Moment bounds for a linear bridge between formally e_g¹ and e_g² ions

The cluster has five orbitals and five electrons, with model parameters in eV:
- ion A: orbitals z² and x²−y² at ε = −2, with z² raised by 1; U = 8, J = 1
- ligand L: orbital z at ε = −4; U = 4
- ion B: orbitals z² and x²−y² at ε = −11; U = 8, J = 1
Each atom has Σ εᵢnᵢ + U Σ nᵢ↑nᵢ↓, plus Kanamori's (U − 5J/2)nᵢnⱼ − 2J Sᵢ·Sⱼ + J(c†ᵢ↑c†ᵢ↓cⱼ↓cⱼ↑ + h.c.) for each pair of its orbitals. The hopping −t Σσ (c†ᵢσ cⱼσ + h.c.) has t = 0.8 for A(z²)–L(z) and B(z²)–L(z).

E(S) is this finite model's lowest energy with total spin S, measured from −23 eV, the rounded minimum without hopping. Do high-degree operators on single atoms or bilinears between atoms give the better lower bound?

Bounds are rounded outwards (lower ones down, upper ones up, after a tiny safety margin that can shift even round values). Gaps and percentages come from the printed numbers, and those marked ≤ are rounded up.

Writing n(s) for n electrons with spin s, the interacting atoms have these lowest energies at and near their fillings:
- A: 0(0) at 0; 1(1/2) at −2; 2(0) at 3.586; 2(1) at 2
- L: 0(0) at 0; 1(1/2) at −4; 2(0) at −4
- B: 1(1/2) at −11; 2(0) at −15; 2(1) at −17; 3(1/2) at −14

Without hopping, a lowest state has 1(1/2) on A, 2(0) on L and 2(1) on B, at −2 − 4 − 17. With it, numerical eigenvectors give E(1/2) ≤ −0.46130, E(3/2) ≤ −0.46473 and E(5/2) ≤ 4.0001. For certified lower bounds we minimize ⟨H⟩ over symmetric moments that make ⟨X†Y⟩ positive semidefinite for X and Y in one list for the whole cluster, in a state annihilated by Σnᵢ − 5, by the total Sᶻ − S and S⁺, and by operators that lead to an impossible sector. The list always has 1, c, c† and the bilinears within each atom.

One route adds the bilinears between atoms, which gives the D, Q and G conditions. The other makes each interacting atom's density matrix positive, and adds the spin-½ parts of its cubic operators c†cc and quintic ones c†c†ccc, with adjoints, in which just one orbital, a hopping one, appears an odd number of times. For example, with A's orbitals numbered in order, the commutator of c₁↑ with that atom's energy is −c₁↑ + 8n₁↓c₁↑ + 5n₂↑c₁↑ + 6n₂↓c₁↑ − S⁻₂c₁↓ + c†₁↓c₂↓c₂↑. Spin dressing adds Sᶻc↑ + S⁻c↓, with an ion's spin and another atom's hopping electron.

constraints | moments for each S | seconds | E(1/2) ≥ | E(3/2) ≥ | gap/|E(3/2)|
atomic density matrices | 91, 91 | 0.2 | −0.5220 | −0.4841 | 4.2%
those + cubic | 175, 175 | 0.4 | −0.4784 | −0.4659 | 0.25%
those + cubic + quintic | 319, 319 | 0.6 | −0.4771 | −0.4658 | 0.23%
DQG | 165, 165 | 0.3 | −0.4644 | −0.46474 | ≤0.01%
DQG + atomic density matrices | 175, 175 | 0.5 | −0.4632 | −0.46474 | ≤0.01%
both routes | 367, 367 | 0.8 | −0.46220 | −0.46474 | ≤0.01%
both + spin dressing | 459, 459 | 1.5 | −0.46195 | −0.46474 | ≤0.01%

For the quartet, which hopping takes down to −0.465 eV, DQG ends within 0.01 meV, while the atomic route leaves 1.07 meV. The trial states put the doublet 3.43 meV above the quartet, and the table proves at least 2.78 meV. These are some uncertified optimal moments for S = 3/2, each rounded on its own, where a hop is Σσ (c†c + h.c.).

mean of | first row | with cubic | DQG | last row | trial state, symmetrized
electrons in A(z²) | 0.071 | 0.056 | 0.055 | 0.055 | 0.055
electrons in A(x²−y²) | 1.000 | 1.000 | 1.000 | 1.000 | 1.000
electrons in L(z) | 1.882 | 1.893 | 1.893 | 1.893 | 1.893
electrons in B(z²) | 1.047 | 1.052 | 1.051 | 1.051 | 1.051
electrons in B(x²−y²) | 1.000 | 1.000 | 1.000 | 1.000 | 1.000
spin squared on A | 0.824 | 0.806 | 0.805 | 0.805 | 0.805
spin squared on B | 1.937 | 1.935 | 1.935 | 1.935 | 1.935
hop A(z²)–L(z) | 0.683 | 0.637 | 0.634 | 0.634 | 0.634
hop L(z)–B(z²) | 0.478 | 0.444 | 0.441 | 0.441 | 0.441
spin product of A and B | 0.494 | 0.494 | 0.494 | 0.494 | 0.494

Scaling every hopping changes the comparison as follows.

S | factor | E(S) ≤ | with cubic | gap | DQG | gap
1/2 | 0.25 | −0.031449 | −0.03158 | 0.42% | −0.031487 | 0.12%
1/2 | 0.5 | −0.12335 | −0.1248 | 1.2% | −0.12373 | 0.31%
1/2 | 2 | −1.5478 | −1.672 | 8.0% | −1.5637 | 1.0%
1/2 | 4 | −4.5325 | −4.962 | 9.5% | −4.5780 | 1.0%
3/2 | 0.25 | −0.031468 | −0.031473 | ≤0.02% | −0.031469 | ≤0.01%
3/2 | 0.5 | −0.12362 | −0.12369 | 0.057% | −0.12363 | ≤0.01%
3/2 | 2 | −1.57712 | −1.5881 | 0.70% | −1.57713 | ≤0.01%
3/2 | 4 | −4.67428 | −4.7143 | 0.86% | −4.67429 | ≤0.01%